Ground-state bootstrap of an anharmonic well in a magnetic field

A spinless particle of unit mass and charge moves in ℝ², with ħ = 1, in a uniform field B = 2 across the plane. H = ½(p − A)² + V, with A = ½B(−y, x) and
  V = 3(x² + y²) + (x² + y²)² − 0.5x².
Bound the ground energy E₀ on both sides.

Bounds, including those on V and trial energies, are rounded outwards (lower ones down, upper ones up). Widths and growth factors come from the printed numbers, and keep two significant digits.

Expanded,
  H = 0.5p_x² + 0.5p_y² − xp_y + yp_x + x⁴ + 2x²y² + y⁴ + 3x² + 3.5y².
Means are averaged over the symmetries (x, y) → (−x, −y); y → −y with complex conjugation. The equations of motion are
  i[H, x] = p_x + y
  i[H, y] = p_y − x
  i[H, p_x] = p_y − 4x³ − 4xy² − 6x
  i[H, p_y] = −p_x − 4x²y − 4y³ − 7y
and stationarity gives
  O = xy: ⟨xp_y⟩ + ⟨yp_x⟩ − ⟨x²⟩ + ⟨y²⟩ = 0
  O = xp_x: ⟨p_x²⟩ + ⟨xp_y⟩ + ⟨yp_x⟩ − 4⟨x⁴⟩ − 4⟨x²y²⟩ − 6⟨x²⟩ = 0
  O = yp_y: ⟨p_y²⟩ − ⟨xp_y⟩ − ⟨yp_x⟩ − 4⟨x²y²⟩ − 4⟨y⁴⟩ − 7⟨y²⟩ = 0
No operator lowers the ground energy, so ⟨O†[H, O]⟩ ≥ 0:
  O = x − iy: −⟨xp_y⟩ + ⟨yp_x⟩ + ⟨x²⟩ + ⟨y²⟩ + 1 ≥ 0
  O = p_x + ip_y: −⟨p_x²⟩ − ⟨p_y²⟩ + 4⟨x³p_y⟩ − 4⟨x²yp_x⟩ + 4⟨xy²p_y⟩ − 4⟨y³p_x⟩ + 6⟨xp_y⟩ − 7⟨yp_x⟩ + 8⟨x²⟩ + 8⟨y²⟩ + 6.5 ≥ 0
  O = p_x − ip_y: ⟨p_x²⟩ + ⟨p_y²⟩ − 4⟨x³p_y⟩ + 4⟨x²yp_x⟩ − 4⟨xy²p_y⟩ + 4⟨y³p_x⟩ − 6⟨xp_y⟩ + 7⟨yp_x⟩ + 8⟨x²⟩ + 8⟨y²⟩ + 6.5 ≥ 0
  O = p_x − ix: −⟨p_x²⟩ + ⟨xp_y⟩ − ⟨yp_x⟩ − 4⟨x⁴⟩ − 4⟨x²y²⟩ + 2⟨y²⟩ + 3.5 ≥ 0
  O = p_y − iy: −⟨p_y²⟩ + ⟨xp_y⟩ − ⟨yp_x⟩ − 4⟨x²y²⟩ − 4⟨y⁴⟩ + 2⟨x²⟩ − ⟨y²⟩ + 4 ≥ 0
Products of x and p are Weyl-ordered.

The lowest Landau level and V ≥ −0.001, which a sum of squares proves, give E₀ ≥ 0.999. With mixed moments, H equals 2.67 + Σ v†Gv, where the positive pivots of G's Gaussian elimination show that it is a sum of squares:
  v = (x² + y², 1), G = [1, −0.356; −0.356, 0.14], pivots ≈ 1.0, 0.013
    v†Gv = x⁴ + 2x²y² + y⁴ − 0.712x² − 0.712y² + 0.14
  v = (p_y, ip_x, iy, x), G = [0.5, −0.178, −1.45, −0.5; −0.178, 0.5, 0.5, 1.36; −1.45, 0.5, 4.212, 1.41; −0.5, 1.36, 1.41, 3.712], pivots ≈ 0.50, 0.44, 0.0064, 0.0099
    v†Gv = 0.5p_x² + 0.5p_y² − xp_y + yp_x + 3.712x² + 4.212y² − 2.81
So E₀ ≥ 2.67.

By themselves, squares O†O with O above weight 2 add nothing, since their leading terms can't cancel. They count in the rows that impose both ⟨O†O⟩ ≥ 0 and ⟨O†[H, O]⟩ ≥ 0. The weights are 1 for x and y and 2 for each momentum. The table has the least and greatest ⟨H⟩ that the constraints allow, for all O up to a weight, from exactly checked semidefinite duals. The width between them is relative to E₀ − min V ≈ 2.80.

constraints | free moments | lower | upper | width | seconds
squares only | 9 | 2.68 | none | — | 0.02
both, weight 2 | 7 | 2.68 | 2.96 | 0.10 | 0.05
both, weight 3 | 15 | 2.80061 | 2.8054 | 0.0017 | 0.08
both, weight 4 | 24 | 2.80078974 | 2.80079071 | 3.5×10⁻⁷ | 0.2

A trial state with 46 oscillator states a mode gives E₀ ≤ 2.80078981. With constraints left out at weight 3, each bound's distance from the opposite end of the best interval, [2.80078974, 2.80078981], grows by the factor in brackets:

restriction | lower | upper
momenta appear in no product | 2.7986 (×12) | 2.96 (×35)
no O above weight 2 mixes variables | 2.7971 (×21) | 2.813 (×2.6)
⟨O†[H, O]⟩ ≥ 0 only to weight 2, stationarity kept | 2.68 (×670) | 2.96 (×35)
⟨O†O⟩ only to weight 2 | 2.68 (×670) | 2.96 (×35)

With ⟨H⟩ at most the trial state's energy, the constraints bound other means, beside uncertified values.

mean of | certified at weight 3 | an optimum with squares only
L = xp_y − yp_x | [0.00023, 0.00039] | 0.00047
x² + y² | [0.33254, 0.33274] | 0.36
x² − y² | [0.00954, 0.00992] | 0.013
(x² + y²)² | [0.21433, 0.21481] | 0.13

The trial states (x + iy)ᵐ exp(−(x² + y²)/4v) have energies
  m = 0: 0.25/v + 6.5v + 8v² ≤ 2.807 at v = 0.17
  m = 1: 0.5/v − 1 + 13v + 24v² ≤ 4.820 at v = 0.16
At B = 0, weight 3 and a trial state put the ground energy in [2.63013, 2.63039], so the diamagnetic shift is in [0.170399, 0.170660]. In other fields, at weight 3:

B | E₀ | ⟨xp_y − yp_x⟩
1 | [2.6735, 2.6795] | [−0.0007, 0.0013]
3 | [3.0023, 3.0059] | [0.00004, 0.0014]
4 | [3.2667, 3.2692] | [0.0003, 0.0013]